Temple's bound with a proved gap for an 11-site piece of the triangular lattice in the Hubbard model

The sites, with one orbital each, lie on a triangular grid:

 1   2   3   4
   5       6   7
     8   9  10
  11

The 16 nearest-neighbour bonds are 1–2–3–4, 6–7, 8–9–10, 1–5, 2–5, 3–6, 4–6, 4–7, 5–8, 6–9, 6–10, 7–10 and 8–11. The Hamiltonian is H = −t Σ hᵢⱼ + U Σ nᵢ↑nᵢ↓, where hᵢⱼ = Σσ (c†ᵢσ cⱼσ + h.c.) hops along a bond. Here t = 1 and U = 1.5, so energies are in units of t.

With seven electrons and total spin 1/2, this finite lattice model has 29,040 multiplets, with energies E₀ ≤ E₁ ≤ …. We bound E₀ from both sides, using only products of the Hamiltonian with vectors.

Bounds are rounded outwards: lower ones (including Temple's ρ) down, and upper ones (the mean energies) up. Differences and percentages come from the printed numbers.

Temple's inequality says that a state with mean energy m and variance σ² gives E₀ ≥ m − σ²/(ρ − m), provided that m < ρ ≤ E₁. It follows from ⟨(H − E₀)(H − ρ)⟩ ≥ 0. A Ritz value for E₁ is an upper bound, so it can't serve as ρ. But the repulsion is positive, so no level Eⱼ falls as U grows, and at U = 0 all are known. The one-electron levels are −3.31651, −2.26463, −1.60133, −0.67186, −0.18423, 0.41744, 0.83855, 1.31131, 1.55163, 1.69873 and 2.22091. Listing their occupations from the lowest up, the free doublets begin:

level | occupations | energy
E₀ | 2221 | −15.03680
E₁ | 22201 | −14.54917
E₂ | 2212 | −14.10733
E₃ | 222001 | −13.94750
E₄–E₅ | 22111 | −13.61970
E₆ | 2220001 | −13.52639
E₇ | 2122 | −13.44403
E₈ | 22102 | −13.13207

The free E₁ gives ρ = −14.550, but at U = 1.5 the best trial state has m = −13.6011918, which is above it. So start from E₈ ≥ −13.133 and raise U in steps, with the start and the steps planned from the numerical low spectrum up to the final U. Eⱼ ≥ x means that at most j levels lie below x, so finding i of them in a window under x leaves at most j − i below the window, there and at all larger U. Residuals verify each value to 10⁻⁴ (0.6 s in all, without the planning).

U | known | eigenvalues found below that | conclusion
0.25 | E₈ ≥ −13.133 | −13.1652, −13.2496, −13.3372, −13.3567 | E₄ ≥ −13.357
0.55 | E₄ ≥ −13.357 | −13.3692 | E₃ ≥ −13.370
0.7 | E₃ ≥ −13.370 | −13.4028 | E₂ ≥ −13.403
1.1 | E₂ ≥ −13.403 | −13.4488 | E₁ ≥ −13.449

So ρ = −13.449 is valid at U = 1.5, whereas such a chain from E₆ or E₇ is estimated to end near −13.63. The trial states are Lanczos vectors grown from the free ground doublet, which has Σ⟨nᵢ↑nᵢ↓⟩ = 0.086 + 0.131 + 0.105 + 0.088 + 0.115 + 0.100 + 0.040 + 0.202 + 0.104 + 0.091 + 0.050 = 1.112, and so m ≈ −15.03680 + 1.5×1.112. The tridiagonal matrix begins with −13.37, −6.43, −4.57, −2.36, −2.00 on its diagonal and 1.19, 2.52, 4.63, 5.41 beside it. Lehmann's bound is Temple's for the vector of the same Krylov space that makes it highest. Widths are shares of the 0.232 that m gains in all.

Lanczos steps | m ≥ E₀ | σ² | ρ − m | Temple | width | Lehmann | width
0 | −13.369 | 1.42 | −0.080 | no bound | – | no bound | –
1 | −13.5685 | 0.172 | 0.1195 | −15.01 | 621% | −14.89 | 570%
2 | −13.589 | 0.0550 | 0.140 | −13.99 | 173% | −13.89 | 130%
3 | −13.595 | 0.0216 | 0.146 | −13.75 | 67% | −13.692 | 42%
4 | −13.5985 | 0.01205 | 0.1495 | −13.680 | 35% | −13.642 | 19%
6 | −13.6004 | 0.00295 | 0.1514 | −13.620 | 8.4% | −13.6100 | 4.1%
8 | −13.6009 | 0.00102 | 0.1519 | −13.6077 | 2.9% | −13.6038 | 1.3%
10 | −13.60111 | 0.000280 | 0.15211 | −13.6030 | 0.81% | −13.60194 | 0.36%
12 | −13.601163 | 0.0000835 | 0.152163 | −13.60172 | 0.24% | −13.60141 | 0.11%
15 | −13.601183 | 0.000026 | 0.152183 | −13.60136 | 0.076% | −13.601238 | 0.024%
20 | −13.6011918 | 0.0000024 | 0.1521918 | −13.601208 | 0.0070% | −13.601198 | 0.0027%

Taking E₀ ≈ −13.6011918, after two steps the upper bound is off by 0.012 and Temple's by 0.39. The inequality allows the admixed states to sit at ρ, 0.152 above E₀, while their typical excitation energy σ²/(m − E₀) is 0.0550/0.012 ≈ 4.6. The numerical E₁ ≈ −13.111 in place of ρ would narrow Temple's last bracket by a factor of 3.22. Temple's last bound is −13.601208, and Lehmann's best gives −13.601198 ≤ E₀ ≤ −13.6011918. This doublet is nondegenerate, with the next at least 0.1521918 higher.